Stacking of close-packed layers, with J₁, J₂, J₃ and K

An infinite stack of close-packed layers has each layer in position A, B or C, unlike the one below. Let σᵢ = +1 if the step to layer i is A→B, B→C or C→A, and −1 otherwise. The energy is the sum over i of w = −J₁σᵢ₋₁σᵢ − J₂σᵢ₋₂σᵢ − J₃σᵢ₋₃σᵢ − Kσᵢ₋₃σᵢ₋₂σᵢ₋₁σᵢ. Bound the least energy per layer, E₀, over all sequences, for (J₁, J₂, J₃, K) = (−3, −4, 2, 3), (−5, 1, 5, 6) and (−1, 2, 1, −1).

Call a layer h if its two neighbours have the same position, and c otherwise. Then σ changes sign exactly at the h layers, so the letters fix every term. A sequence is a walk v → v′ on 4 states, the last two symbols, and w(x) is the cost of appending x. For any function u, u(v′) − u(v) telescopes, so E₀ ≥ min [w + u(v′) − u(v)] over all steps. Any cycle's mean cost is an upper bound, and the best u reaches the minimum mean cycle.

For (−3, −4, 2, 3), no step is cheaper than appending h to hc, so E₀ ≥ −3 − 4 − 2 − 3 = −12. Howard's policy iteration chooses one step p from each state, at first the cheapest. It keeps the best cycle, reroutes the states that miss it, and solves u(v) = w − (cycle mean) + u(v′) along p. The next round takes the steps of least w + u(v′). The table gives each round's p, after rerouting, and its u.

v | w(c) | w(h) | p₁ | u₁
cc | 2 | −2 | h | 5
ch | −2 | 2 | c | 0
hc | 12 | −12 | h | −5
hh | 0 | 0 | c | 2

Round 1: repeating (ch) = 4H gives E₀ ≤ −7. Take u = u₁. Then no excess Δ = w + u(v′) − u(v) + 7 is negative:

v | u | Δ(c) | Δ(h)
cc | 5 | 9 | 0
ch | 0 | 0 | 11
hc | −5 | 29 | 0
hh | 2 | 0 | 7

Δ vanishes along ch → hc → ch, which repeats (ch), the polytype 4H with layers ABCB, so E₀ = J₂ − K = −7. No other cycle ties. A cheapest fault, …(ch) hch (ch)…, pays 11 on ch → hh. Now vary J₃ alone. As E₀ is concave, certificates at the crossings and limits (not shown) prove the whole table.

a ground state | E₀ | range
(h) = 2H | J₃ − 2 | J₃ ≤ −5
(ch) = 4H | −7 | −5 ≤ J₃ ≤ 17/3
(chh) = 9R | (−4 − 3J₃)/3 | J₃ ≥ 17/3

For (−5, 1, 5, 6), no step is cheaper than appending h to hc, so E₀ ≥ −5 + 1 − 5 − 6 = −15.

v | w(c) | w(h) | p₁ | u₁
cc | −7 | 7 | c | 0
ch | 5 | −5 | c | 34
hc | 15 | −15 | c | 22
hh | 7 | −7 | c | 36

Round 1: repeating (c) = 3C gives E₀ ≤ −7. Take u = u₁. Then no excess Δ = w + u(v′) − u(v) + 7 is negative:

v | u | Δ(c) | Δ(h)
cc | 0 | 0 | 48
ch | 34 | 0 | 4
hc | 22 | 0 | 4
hh | 36 | 0 | 0

Δ vanishes along cc → cc, which repeats (c), the polytype 3C with layers ABC, so E₀ = −J₁ − J₂ − J₃ − K = −7. The only other such cycle, (h) = 2H, shares no state with it, so there is no residual entropy. Now vary K alone.

a ground state | E₀ | range
(cchh) = 12R | K | K ≤ −19/2
(chh) = 9R | (K − 19)/3 | −19/2 ≤ K ≤ 4
(c) = 3C | −1 − K | K ≥ 4

For (−1, 2, 1, −1), no step is cheaper than appending h to ch, so E₀ ≥ −1 − 2 − 1 − 1 = −5.

v | w(c) | w(h) | p₁ | u₁
cc | −1 | 1 | c | 0
ch | 5 | −5 | h | −2
hc | −1 | 1 | c | 0
hh | 1 | −1 | c | 2

Round 1: repeating (c) = 3C gives E₀ ≤ −1. Take u = u₁. Then no excess Δ = w + u(v′) − u(v) + 1 is negative:

v | u | Δ(c) | Δ(h)
cc | 0 | 0 | 0
ch | −2 | 8 | 0
hc | 0 | 0 | 0
hh | 2 | 0 | 0

Δ vanishes along cc → cc, which repeats (c), the polytype 3C with layers ABC, so E₀ = −J₁ − J₂ − J₃ − K = −1. Other cycles, such as (h) = 2H, (chh) = 9R and (cchh) = 12R, have no excess either. In all, 7 steps on 4 states lie on such cycles. The largest eigenvalue of their adjacency matrix is the root 1.7549 of x³ − 2x² + x − 1, whose logarithm, 0.562, is the residual entropy per layer. Now vary J₂ alone.

a ground state | E₀ | range
(ch) = 4H | 1 + J₂ | J₂ ≤ −4
(chh) = 9R | (J₂ − 5)/3 | −4 ≤ J₂ ≤ 2
(c) = 3C | 1 − J₂ | J₂ ≥ 2